Pairing of 11 active nucleons in orbits of a spherical Nilsson potential: quasi-spin bounds

Above a frozen core, the model keeps four levels (2s1/2, 0h9/2, 0i13/2, 1f7/2) at ε = 0, 4, 4.8, 4.9 MeV, with room for 1, 5, 7, 4 time-reversed pairs. Of the 11 nucleons, one in 1f7/2 stays unpaired (seniority 1), and its fixed energy 4.9 is left out. With p_j pairs in level j, and S₊ = Σ S_j₊ creating a pair in any state,
H = 8 p₂ + 9.6 p₃ + 9.8 p₄ − G S₊S₋, G = 0.5 MeV.
Bound the lowest energy E in this sector.

Bounds are rounded outwards (lower ones down, upper ones up), and the terms that go into them to the safe side. Gaps come from the printed numbers, unless stated otherwise.

Blocking leaves Ω = 1, 5, 7, 3 places for 5 pairs. The levels are quasi-spins 1/2, 5/2, 7/2, 3/2, with S_j₊S_j₋ = p_j(Ω_j − p_j + 1). The Fermi sea p = (1, 4, 0, 0) gives E ≤ 32 − 0.5·(1·1 + 4·2) = 27.5. The total quasi-spin is ≤ 8, so its Casimir gives S₊S₋ ≤ 5·12 = 60 and E ≥ 32 − 0.5·60 = 2. The state φ that attains 60 fills each level to 5/16, and has energy (5/16)·136.6 − 30 ≤ 12.69.

Cauchy–Schwarz. With weights w = 0.12, 0.3, 0.37, 0.21 of sum 1, S₊S₋ ≤ Σ S_j₊S_j₋/w_j, so H ≥ Σ f_j(p_j) with convex f_j:
f₁ = −(0.5/0.12) p(2 − p), increments −4.17
f₂ = 8 p − (0.5/0.3) p(6 − p), increments −0.33, 3.00, 6.33, 9.67, 13.00
f₃ = 9.6 p − (0.5/0.37) p(8 − p), increments 0.14, 2.84, 5.55, 8.25, 10.95, 13.65, 16.36
f₄ = 9.8 p − (0.5/0.21) p(4 − p), increments 2.66, 7.42, 12.18
The 5 smallest increments end at 2.84 (next: 3.00) and give p = (1, 1, 2, 1), so E ≥ −4.167 − 0.334 + 2.983 + 2.657 ≥ 1.13.

Schur complement. The state φ draws 5 of 16 places without replacement, so its energy variance is (5·11/15)·[1253.24/16 − (136.6/16)²] ≤ 19.942. Orthogonal to φ the quasi-spin is ≤ 7, so S₊S₋ ≤ 4·11 and H ≥ 32 − 0.5·44 = 10. With φ's energy rounded down, the lower root of (12.687 − E)(10 − E) = 19.942 gives E ≥ 6.68.

Two-level pieces. Write H as a sum of three pieces, each with one step of the spectrum and a share of G, so that E is at least the sum of their minima. With q pairs above level k, a piece is tridiagonal in q, for two quasi-spins that Perron–Frobenius makes maximal.
k | piece | quasi-spins | q | lowest ≥
1 | 8 q − 0.325 S₊S₋ | 1/2, 15/2 | 4 to 5 | 15.232
2 | 1.6 q − 0.165 S₊S₋ | 3, 5 | 0 to 5 | −5.776
3 | 0.2 q − 0.01 S₊S₋ | 13/2, 3/2 | 0 to 3 | −0.506
Piece 1 has diagonal (16.075, 22.125) and off-diagonal −0.325·(√55). Shifted by −15.232, its pivots are 0.843, 0.0017 > 0.
Piece 2 has diagonal (−1.65, −2.03, −1.75, −0.81, 0.79, 3.05) and off-diagonal −0.165·(10, √216, √288, √280, √180). Shifted by 5.776, its pivots are 4.13, 3.09, 2.12, 1.27, 0.556, 0.015 > 0.
Piece 3 has diagonal (−0.45, −0.23, 0.03, 0.33) and off-diagonal −0.01·(√135, √160, √99). Shifted by 0.506, its pivots are 0.0560, 0.0349, 0.0779, 0.71 > 0.
Summing all three, E ≥ 8.95.

Barta. No off-diagonal element of H is positive, so E is at least the least local energy Hψ/ψ of any ψ > 0. With the amplitude Π x_j^p_j on each placement of the 5 pairs, Hψ/ψ = Σ 2ε_j p_j − G[5 + (Σ p_j/x_j)(Σ (Ω_j − p_j) x_j)]. For x = 1, 0.394, 0.318, 0.31, the five lowest of the 32 fillings p and the highest are
(0, 0, 2, 3): 48.6 − 0.5·(5 + 15.9668·4.56) ≥ 9.695
(1, 0, 1, 3): 39 − 0.5·(5 + 13.8221·3.878) ≥ 9.698
(1, 4, 0, 0): 32 − 0.5·(5 + 11.1523·3.55) ≥ 9.704
(1, 0, 2, 2): 38.8 − 0.5·(5 + 13.741·3.87) ≥ 9.711
(1, 0, 3, 1): 38.6 − 0.5·(5 + 13.6598·3.862) ≥ 9.722
(0, 5, 0, 0): 40 − 0.5·(5 + 12.6904·4.156) ≥ 11.129
So E ≥ 9.695.

The projected BCS state (S₁₊ + 0.37 S₂₊ + 0.3 S₃₊ + 0.29 S₄₊)⁵|blocked⟩/5! has a squared norm of about 0.195, the t⁵ coefficient of (1 + t) (1 + 0.1369 t)⁵ (1 + 0.09 t)⁷ (1 + 0.0841 t)³. It has ⟨p⟩ ≈ 0.815, 1.72, 1.75, 0.712 and, from unrounded values, Σ 2ε_j⟨p_j⟩ ≤ 37.56591 and ⟨S₊S₋⟩ ≥ 55.29417, so E ≤ 37.56591 − 0.5·55.29417 ≤ 9.9189. Barta's least and greatest local energies Hψ/ψ for a converged ψ > 0 (32 components, 20 ms) give 9.9174 ≤ E ≤ 9.9175, with ⟨p⟩ ≈ 0.818, 1.71, 1.75, 0.722. That upper bound is a gain of 17.5825 MeV on the sea, of which this projected state misses 0.0080%.

The column G = 0.5 gives the gap from each lower bound above to 9.9175, as a share of that gain. The other two use their own gains, and retuned, unrounded bounds.
method | G = 0.125 | G = 0.5 | G = 2 | time
Casimir | 252% | 45% | 11% | <1 ms
Cauchy–Schwarz | 119% | 50% | 30% | 60 ms
Schur | 246% | 18% | 0.24% | <1 ms
two-level pieces | 40% | 5.5% | 0.31% | 40 ms
Barta | 20% | 1.3% | 0.089% | 50 ms